Is the CCSD density matrix that of any state? Singlet CH₃B with B–C at 2.2 Å, (4e, 5o)

The model geometry, chosen for the singlet, is C3v, with these bond lengths in Å: B–C 1.54; each C–H 1.10. Angle: H1–C–H2 109°. From there B–C is set to 2.2 Å, the pieces moving rigidly. H is the Coulomb Hamiltonian of 4 electrons in the 5 natural orbitals of a ¹A′ CASSCF/cc-pVDZ solution, with 5 inner orbitals (4 a′, 1 a″) kept full. This finite model is defined by its integrals in double precision, and its lower bounds say nothing about the continuum.

Orbitals (Cs labels; main atomic weights):
1 (a′): σ(B–C); C 2p 43%, B 2s 29%
2 (a′): on B; B 2s 65%, B 2p 27%
3 (a′): σ*(B–C); B 2p 50%, C 2p 34%
4 (a′), 5 (a″): B 2p

The determinant Φ with occupations |22000⟩ lies at −64.1202 hartree. E is H's lowest singlet eigenvalue, in millihartree (mEh) from there, and −E will be called the correlation energy. Which positivity conditions do the CCSD moments break, and does that take the CCSD energy below E?

Energy bounds are rounded outwards (lower ones down, upper ones up), and the Hartree–Fock, MP2, CCSD and CCSD(T) energies towards E. The bounds' gaps, and the percentages that follow, come from the printed numbers.

⟨H⟩ is linear in the one- and two-electron density matrices (the moments), so its minimum under conditions that every state obeys is a lower bound, here certified in interval arithmetic. The minimizing moments are called the optimum. With annihilators a, occupations n = a†a and their total N, ⟨B†B⟩ ≥ 0 for any linear combination B of monomials aa (D), a†a† (Q) or a†a (G). For aaa (T1) or a†aa (T2), the three-electron terms cancel in ⟨B†B + BB†⟩ ≥ 0. The moments are spin-invariant, and obey the sum rules ⟨X(N − 4)⟩ = ⟨XS_z⟩ = 0 for X = 1 or a†a.

Full CI (30 ¹A′ functions) gives a state Ψ with the leading weights |22000⟩ 0.899, |20020⟩ 0.028, |20002⟩ 0.028, |02200⟩ 0.021, |11200⟩ 0.010, |20200⟩ 0.0044. Ψ proves E ≤ −68.432 and is numerically exact, so a lower bound's gap to that is its own slack. MP2, CCSD (iterated from the CISD amplitudes) and CCSD(T) are floating-point values for the same H, on the restricted Hartree–Fock solution that Φ relaxes to. Its HOMO–LUMO gap is 0.48 hartree. In mEh from Φ, it lies at −0.109, MP2 at −35.455, CCSD at −68.305 and CCSD(T) at −68.360.

The CCSD moments are symmetrized matrix elements between its left (Λ) and right states. They obey the sum rules and give its energy, but since the two states differ, squares need not be positive. Like the optima, they are uncertified. In this selection, n with no arrow counts both spins, and S is an orbital's spin.
rounded mean of | Ψ | CCSD | DQG+T1+T2 | DQG
n₁ | 1.936 | 1.936 | 1.936 | 1.926
n₂ | 1.857 | 1.859 | 1.857 | 1.840
n₃ | 0.075 | 0.075 | 0.075 | 0.079
n₄, n₅ | 0.066 | 0.065 | 0.066 | 0.078
a†₄↑a†₄↓a₂↓a₂↑ | −0.164 | −0.163 | −0.164 | −0.173
a†₃↑a†₃↓a₁↓a₁↑ | −0.148 | −0.148 | −0.148 | −0.158
a†₃↑a†₃↓a₂↓a₂↑ | −0.064 | −0.064 | −0.064 | −0.080
S₁·S₂ | −0.013 | −0.013 | −0.013 | −0.011

An eigenvalue is the least value of a condition's mean square over B with coefficients of norm 1. For the CCSD moments:
condition | eigenvalue | its operator B
D | −0.00024 | 0.65 a₃↓a₃↑ − 0.52 a₄↓a₄↑ − 0.52 a₅↓a₅↑ − 0.14 a₂↓a₂↑ + …
Q | −0.00028 | 0.95 a†₁↑a†₁↓ − 0.17 a†₂↑a†₂↓ + 0.16 a†₁↑a†₂↓ − 0.16 a†₁↓a†₂↑ + 0.11 a†₃↑a†₃↓ + …
G | −0.00021 | 0.64 a†₁↑a₃↑ + 0.64 a†₁↓a₃↓ + 0.29 a†₂↑a₃↑ + 0.29 a†₂↓a₃↓ + …
T1 | −0.00014 | 0.64 a₄↑a₂↓a₁↑ − 0.64 a₄↑a₂↑a₁↓ + 0.29 a₄↑a₂↓a₂↑ + 0.29 a₄↑a₁↓a₁↑ + 0.11 a₅↓a₅↑a₄↑ + …
T2 | −0.00087 | 0.34 n₃↓a₁↑ + 0.34 n₃↑a₁↑ − 0.31 n₃↑a₂↑ − 0.31 n₃↓a₂↑ − 0.30 n₄↑a₂↑ + …

CCSD violates Q, for example on orbitals 1 [σ(B–C)], 2 [on B] and 3 [σ*(B–C)]. Take B₁ = a†₃↑a†₃↓, B₂ = a†₂↑a†₂↓ and B₃ = a†₁↑a†₁↓.
rounded mean of | Ψ | CCSD
B₁†B₁ = (1−n₃↑)(1−n₃↓) = 1 − n₃↑ − n₃↓ + n₃↑n₃↓ | 0.96235 | 0.96242
B₂†B₂ = (1−n₂↑)(1−n₂↓) = 1 − n₂↑ − n₂↓ + n₂↑n₂↓ | 0.06318 | 0.06151
B₃†B₃ = (1−n₁↑)(1−n₁↓) = 1 − n₁↑ − n₁↓ + n₁↑n₁↓ | 0.02368 | 0.02329
B₁†B₂ = a₃↓a₃↑a†₂↑a†₂↓ = a†₂↑a†₂↓a₃↓a₃↑ | −0.06355 | −0.06351
B₁†B₃ = a₃↓a₃↑a†₁↑a†₁↓ = a†₁↑a†₁↓a₃↓a₃↑ | −0.14819 | −0.14822
B₂†B₃ = a₂↓a₂↑a†₁↑a†₁↓ = a†₁↑a†₁↓a₂↓a₂↑ | 0.01487 | 0.01617
For B = B₁ − B₂ + 7B₃, the last column gives ⟨B†B⟩ = 0.96242 + 0.06151 + 49×0.02329 + 2×0.06351 − 14×0.14822 − 14×0.01617 = −0.00930, against 0.03011 in Ψ.

CCSD violates G, for example on orbitals 1 [σ(B–C)], 2 [on B] and 3 [σ*(B–C)]. Take B₁ = a†₃↓a₁↓, B₂ = a†₁↑a₃↑ and B₃ = a†₂↑a₃↑.
rounded mean of | Ψ | CCSD
B₁†B₁ = n₁↓(1−n₃↓) = n₁↓ − n₁↓n₃↓ | 0.95858 | 0.95810
B₂†B₂ = (1−n₁↑)n₃↑ = n₃↑ − n₁↑n₃↑ | 0.02819 | 0.02790
B₃†B₃ = (1−n₂↑)n₃↑ = n₃↑ − n₂↑n₃↑ | 0.01162 | 0.00968
B₁†B₂ = a†₁↓a₃↓a†₁↑a₃↑ = a†₁↑a†₁↓a₃↓a₃↑ | −0.14819 | −0.14822
B₁†B₃ = a†₁↓a₃↓a†₂↑a₃↑ = −a†₁↓a†₂↑a₃↓a₃↑ | 0.06988 | 0.07027
B₂†B₃ = −n₃↑a†₂↑a₁↑ | −0.01493 | −0.01575
For B = B₁ + 11B₂ + 11B₃, the last column gives ⟨B†B⟩ = 0.95810 + 121×0.02790 + 121×0.00968 − 22×0.14822 + 22×0.07027 − 242×0.01575 = −0.02112, against 0.43971 in Ψ.

CCSD violates T1, for example on orbitals 1 [σ(B–C)], 2 [on B], 3 [σ*(B–C)] and 4, 5 [B 2p]. Take B₁ = a₅↓a₅↑a₄↑, B₂ = a₄↑a₃↓a₃↑, B₃ = a₄↑a₁↓a₁↑ and B₄ = a₄↑a₂↓a₁↑ (braces are anticommutators).
rounded mean of | Ψ | CCSD
{B₁†, B₁} = n₄↑n₅↑n₅↓ + (1−n₄↑)(1−n₅↑)(1−n₅↓) = 1 − n₄↑ − n₅↑ − n₅↓ + n₄↑n₅↑ + n₄↑n₅↓ + n₅↑n₅↓ | 0.933980 | 0.934919
{B₂†, B₂} = n₃↑n₃↓n₄↑ + (1−n₃↑)(1−n₃↓)(1−n₄↑) | 0.931580 | 0.929880
{B₃†, B₃} = n₁↑n₁↓n₄↑ + (1−n₁↑)(1−n₁↓)(1−n₄↑) | 0.050588 | 0.051507
{B₄†, B₄} = n₁↑n₂↓n₄↑ + (1−n₁↑)(1−n₂↓)(1−n₄↑) | 0.009454 | 0.008930
{B₁†, B₂} = [n₄↑ + (1−n₄↑)]a†₅↑a†₅↓a₃↓a₃↑ = a†₅↑a†₅↓a₃↓a₃↑ | 0.007710 | 0.007758
{B₁†, B₃} = [n₄↑ + (1−n₄↑)]a†₅↑a†₅↓a₁↓a₁↑ = a†₅↑a†₅↓a₁↓a₁↑ | −0.017674 | −0.018645
{B₁†, B₄} = [n₄↑ + (1−n₄↑)]a†₅↑a†₅↓a₂↓a₁↑ = a†₅↑a†₅↓a₂↓a₁↑ | −0.040768 | −0.041682
{B₂†, B₃} = [n₄↑ + (1−n₄↑)]a†₃↑a†₃↓a₁↓a₁↑ = a†₃↑a†₃↓a₁↓a₁↑ | −0.148192 | −0.148216
{B₂†, B₄} = [n₄↑ + (1−n₄↑)]a†₃↑a†₃↓a₂↓a₁↑ = a†₃↑a†₃↓a₂↓a₁↑ | 0.069881 | 0.070272
{B₃†, B₄} = [n₁↑n₄↑ − (1−n₁↑)(1−n₄↑)]a†₁↓a₂↓ = −(1 − n₁↑ − n₄↑)a†₁↓a₂↓ | −0.016468 | −0.017370
For B = 3B₁ − 2B₂ + 14B₃ + 56B₄, the last column gives ⟨B†B + BB†⟩ = 9×0.934919 + 4×0.929880 + 196×0.051507 + 3136×0.008930 − 12×0.007758 − 84×0.018645 − 336×0.041682 + 56×0.148216 − 224×0.070272 − 1568×0.017370 = −0.107777, against 3.243532 in Ψ.

CCSD violates T2, for example on orbitals 1 [σ(B–C)], 2 [on B] and 3 [σ*(B–C)]. Take B₁ = a†₃↓a₂↑a₁↑, B₂ = a†₁↓a₃↑a₂↑ and B₃ = a†₂↓a₃↑a₁↑.
rounded mean of | Ψ | CCSD
{B₁†, B₁} = n₁↑n₂↑(1−n₃↓) + (1−n₁↑)(1−n₂↑)n₃↓ = n₃↓ + n₁↑n₂↑ − n₁↑n₃↓ − n₂↑n₃↓ | 0.900813 | 0.897339
{B₂†, B₂} = (1−n₁↓)n₂↑n₃↑ + n₁↓(1−n₂↑)(1−n₃↑) | 0.077507 | 0.079725
{B₃†, B₃} = n₁↑(1−n₂↓)n₃↑ + (1−n₁↑)n₂↓(1−n₃↑) | 0.004851 | 0.005076
{B₁†, B₂} = [n₂↑ + (1−n₂↑)]a†₁↑a†₁↓a₃↓a₃↑ = a†₁↑a†₁↓a₃↓a₃↑ | −0.148192 | −0.148216
{B₁†, B₃} = −[n₁↑ + (1−n₁↑)]a†₂↑a†₂↓a₃↓a₃↑ = −a†₂↑a†₂↓a₃↓a₃↑ | 0.063548 | 0.063515
{B₂†, B₃} = −[n₃↑ + (1−n₃↑)]a†₂↑a†₂↓a₁↓a₁↑ = −a†₂↑a†₂↓a₁↓a₁↑ | −0.014875 | −0.016173
For B = B₁ − 2B₂ − 19B₃, the last column gives ⟨B†B + BB†⟩ = 0.897339 + 4×0.079725 + 361×0.005076 + 4×0.148216 − 38×0.063515 − 76×0.016173 = −0.001179, against 0.009496 in Ψ.

The lower bounds L are:
conditions | L | gap over −E | seconds
DQ | −104.324 | 52% | 0.02
DQG | −71.578 | 4.6% | 0.04
DQG+T1 | −69.099 | 0.97% | 0.05
DQG+T1+T2 | −68.436 | 0.0058% | 0.2
Each comes with an identity ⟨H⟩ − L = a sum of squares, which holds for any moments that obey the sum rules. Split by condition, the certificates found give, in mEh:
certificate | moments | D | Q | G | T1 | T2 | rounding | ⟨H⟩ − L
DQ | Ψ | 15.396 | 20.495 | – | – | – | 0.001 | 35.892
DQ | CCSD | 15.838 | 20.181 | – | – | – | 0.000 | 36.019
DQG | Ψ | 0.509 | 1.078 | 1.559 | – | – | 0.000 | 3.146
DQG | CCSD | 0.510 | 1.149 | 1.614 | – | – | 0.000 | 3.273
DQG+T1 | Ψ | 0.082 | 0.132 | 0.113 | 0.339 | – | 0.001 | 0.667
DQG+T1 | CCSD | 0.088 | 0.217 | 0.123 | 0.366 | – | 0.000 | 0.794
DQG+T1+T2 | Ψ | 0.003 | 0.000 | 0.000 | 0.000 | 0.001 | 0.000 | 0.004
DQG+T1+T2 | CCSD | 0.030 | 0.000 | 0.000 | 0.001 | 0.100 | 0.000 | 0.131

CCSD is at least 0.127 mEh above E (about 0.19% of −E), although no state has its moments. CCSD(T) is at least 0.072 mEh above E (about 0.11% of −E). MP2 is at least 32.977 mEh above E (about 48% of −E).